A rank-one comparison for the transverse-field Ising model on a graph of six sites and six bonds

Each site has a spin ½ with Pauli matrices X, Y, Z, and a string is a product of these. Enclose the lowest eigenvalue E₀ of
  (a) H = −2Z₁Z₂ − Z₁Z₃ − Z₂Z₄ − 2Z₃Z₅ − Z₄Z₅ − 2Z₄Z₆ − 4X₁ − 4X₂ − 4X₃ − 4X₄ − 4X₅ − 3X₆
  (b) H = −Z₁Z₂ − Z₁Z₃ − 2Z₂Z₄ − 2Z₃Z₅ − Z₄Z₅ − Z₄Z₆ − 4X₁ − 4X₂ − 3X₃ − 3X₄ − 3X₅ − 3X₆
  (c) H = −Z₁Z₂ + 2Z₁Z₃ − Z₂Z₄ − Z₃Z₅ − Z₄Z₅ + 2Z₄Z₆ − 3X₁ − 3X₂ − 3X₃ − 4X₄ − 3X₅ − 3X₆

Bounds, including intermediate ones, are rounded outwards (lower ones down, upper ones up). Percentages come from the rounded numbers as printed.

(a) Write H = T + V, with T the field. Flipping all spins changes neither. In the Z basis and in binary order from all up, with the first spin kept up, V = −9, −5, −3, 1, −1, −5, 1, −3, −3, 1, −5, −1, 5, 1, −1, −5, −3, 1, 3, 7, 1, −3, 3, −1, 3, 7, 1, 5, 7, 3, 1, −3. Adding the two minima gives E₀ ≥ −23 − 9 = −32.

By Perron–Frobenius the ground state is even under that flip, and an even excitation of T's ground state φ reverses at least two X's. In the even sector, T's lowest level is −23 and its next is Δ = 2(3 + 4) = 14 higher, so there T ≥ −9 − 14|φ⟩⟨φ|. With D = V + 15.14, this gives H + 24.14 ≥ D − Δ|φ⟩⟨φ|. As D is positive, the right side is nonnegative just when ⟨φ|D⁻¹|φ⟩ ≤ 1/Δ, and φ weights all configurations equally. Counting equal values of V together, 32⟨φ|D⁻¹|φ⟩ is
  1/6.14 + 4/10.14 + 6/12.14 + 4/14.14 + 8/16.14 + 4/18.14 + 2/20.14 + 3/22.14 ≤ 2.2855 ≤ 32/14,
which proves E₀ ≥ −24.14.

For an upper bound, take these blocks side by side (unnormalized, with Z = 1 on ↑):
  4|↑↑⟩ + 3|↑↓⟩ + 3|↓↑⟩ + 4|↓↓⟩ on sites 1 and 2, with ⟨X₁⟩ = ⟨X₂⟩ = 24/25, ⟨Z₁⟩ = ⟨Z₂⟩ = 0, ⟨Z₁Z₂⟩ = 7/25
  4|↑↑⟩ + 3|↑↓⟩ + 3|↓↑⟩ + 4|↓↓⟩ on sites 3 and 5, with ⟨X₃⟩ = ⟨X₅⟩ = 24/25, ⟨Z₃⟩ = ⟨Z₅⟩ = 0, ⟨Z₃Z₅⟩ = 7/25
  4|↑↑⟩ + 3|↑↓⟩ + 3|↓↑⟩ + 4|↓↓⟩ on sites 4 and 6, with ⟨X₄⟩ = ⟨X₆⟩ = 24/25, ⟨Z₄⟩ = 0, ⟨Z₄Z₆⟩ = 7/25
A term's mean is the product of its parts' means in the blocks. This gives ⟨H⟩ = −2·(7/25) − 2·(7/25) − 2·(7/25) − 4·(24/25) − 4·(24/25) − 4·(24/25) − 4·(24/25) − 4·(24/25) − 3·(24/25) = −23.76.

Hence −24.14 ≤ E₀ ≤ −23.76, a gap of 50% of the trial energy's depth below the lowest level of the field alone (at −23). Numerically (uncertified) E₀ ≈ −23.9777, so the upper bound has 57% of the slack.

(b) Now V = −8, −6, −2, 0, 0, −2, 2, 0, −2, 0, −4, −2, 6, 4, 0, −2, −2, 0, 4, 6, −2, −4, 0, −2, 4, 6, 2, 4, 4, 2, −2, −4. Adding the two minima gives E₀ ≥ −20 − 8 = −28.

In the even sector, T's lowest level is −20 and its next is Δ = 2(3 + 3) = 12 higher, so there T ≥ −8 − 12|φ⟩⟨φ|. With D = V + 13.08, this gives H + 21.08 ≥ D − Δ|φ⟩⟨φ|. Then 32⟨φ|D⁻¹|φ⟩ is
  1/5.08 + 1/7.08 + 3/9.08 + 9/11.08 + 7/13.08 + 3/15.08 + 5/17.08 + 3/19.08 ≤ 2.6649 ≤ 32/12,
which proves E₀ ≥ −21.08.

For an upper bound, take these blocks side by side:
  6|↑↑↑⟩ + 4|↑↑↓⟩ + 4|↑↓↑⟩ + 5|↑↓↓⟩ + 5|↓↑↑⟩ + 4|↓↑↓⟩ + 4|↓↓↑⟩ + 6|↓↓↓⟩ on sites 1, 3 and 5, with ⟨X₁⟩ = 92/93, ⟨Z₁⟩ = ⟨Z₅⟩ = 0, ⟨X₃⟩ = ⟨X₅⟩ = 88/93, ⟨Z₁Z₃⟩ = 11/93, ⟨Z₃Z₅⟩ = 29/93
  5|↑↑↑⟩ + 4|↑↑↓⟩ + 3|↑↓↑⟩ + 4|↑↓↓⟩ + 4|↓↑↑⟩ + 3|↓↑↓⟩ + 4|↓↓↑⟩ + 5|↓↓↓⟩ on sites 2, 4 and 6, with ⟨X₂⟩ = ⟨X₆⟩ = 32/33, ⟨Z₂⟩ = ⟨Z₄⟩ = 0, ⟨X₄⟩ = 31/33, ⟨Z₂Z₄⟩ = ⟨Z₄Z₆⟩ = 8/33
This gives ⟨H⟩ = −11/93 − 2·(8/33) − 2·(29/93) − 8/33 − 4·(92/93) − 4·(32/33) − 3·(88/93) − 3·(31/33) − 3·(88/93) − 3·(32/33) = −642/31 ≤ −20.7096.

Hence −21.08 ≤ E₀ ≤ −20.7096, a gap of 52% of the trial energy's depth below the lowest level of the field alone (at −20). Numerically E₀ ≈ −20.9300, so the upper bound has 60% of the slack.

(c) Now V = 0, −4, 4, 0, 0, 4, 0, 4, −2, −6, −2, −6, −2, 2, −6, −2, 4, 0, 8, 4, 0, 4, 0, 4, 2, −2, 2, −2, −2, 2, −6, −2. Adding the two minima gives E₀ ≥ −19 − 6 = −25.

In the even sector, T's lowest level is −19 and its next is Δ = 2(3 + 3) = 12 higher, so there T ≥ −7 − 12|φ⟩⟨φ|. With D = V + 13.04, this gives H + 20.04 ≥ D − Δ|φ⟩⟨φ|. Then 32⟨φ|D⁻¹|φ⟩ is
  4/7.04 + 1/9.04 + 8/11.04 + 7/13.04 + 4/15.04 + 7/17.04 + 1/21.04 ≤ 2.6646 ≤ 32/12,
which proves E₀ ≥ −20.04.

For an upper bound, take these blocks side by side:
  4|↑↑↑⟩ + 6|↑↑↓⟩ + 4|↑↓↑⟩ + 5|↑↓↓⟩ + 5|↓↑↑⟩ + 4|↓↑↓⟩ + 6|↓↓↑⟩ + 4|↓↓↓⟩ on sites 1, 2 and 3, with ⟨X₁⟩ = ⟨X₃⟩ = 88/93, ⟨X₂⟩ = 92/93, ⟨Z₂⟩ = ⟨Z₃⟩ = 0, ⟨Z₁Z₂⟩ = 11/93, ⟨Z₁Z₃⟩ = −29/93
  4|↑↑↑⟩ + 6|↑↑↓⟩ + 4|↑↓↑⟩ + 5|↑↓↓⟩ + 5|↓↑↑⟩ + 4|↓↑↓⟩ + 6|↓↓↑⟩ + 4|↓↓↓⟩ on sites 4, 5 and 6, with ⟨X₄⟩ = ⟨X₆⟩ = 88/93, ⟨Z₄⟩ = ⟨Z₅⟩ = 0, ⟨X₅⟩ = 92/93, ⟨Z₄Z₅⟩ = 11/93, ⟨Z₄Z₆⟩ = −29/93
This gives ⟨H⟩ = −11/93 + 2·(−29/93) − 11/93 + 2·(−29/93) − 3·(88/93) − 3·(92/93) − 3·(88/93) − 4·(88/93) − 3·(92/93) − 3·(88/93) = −1834/93 ≤ −19.7204.

Hence −20.04 ≤ E₀ ≤ −19.7204, a gap of 44% of the trial energy's depth below the lowest level of the field alone (at −19). Numerically E₀ ≈ −19.9259, so the upper bound has 64% of the slack.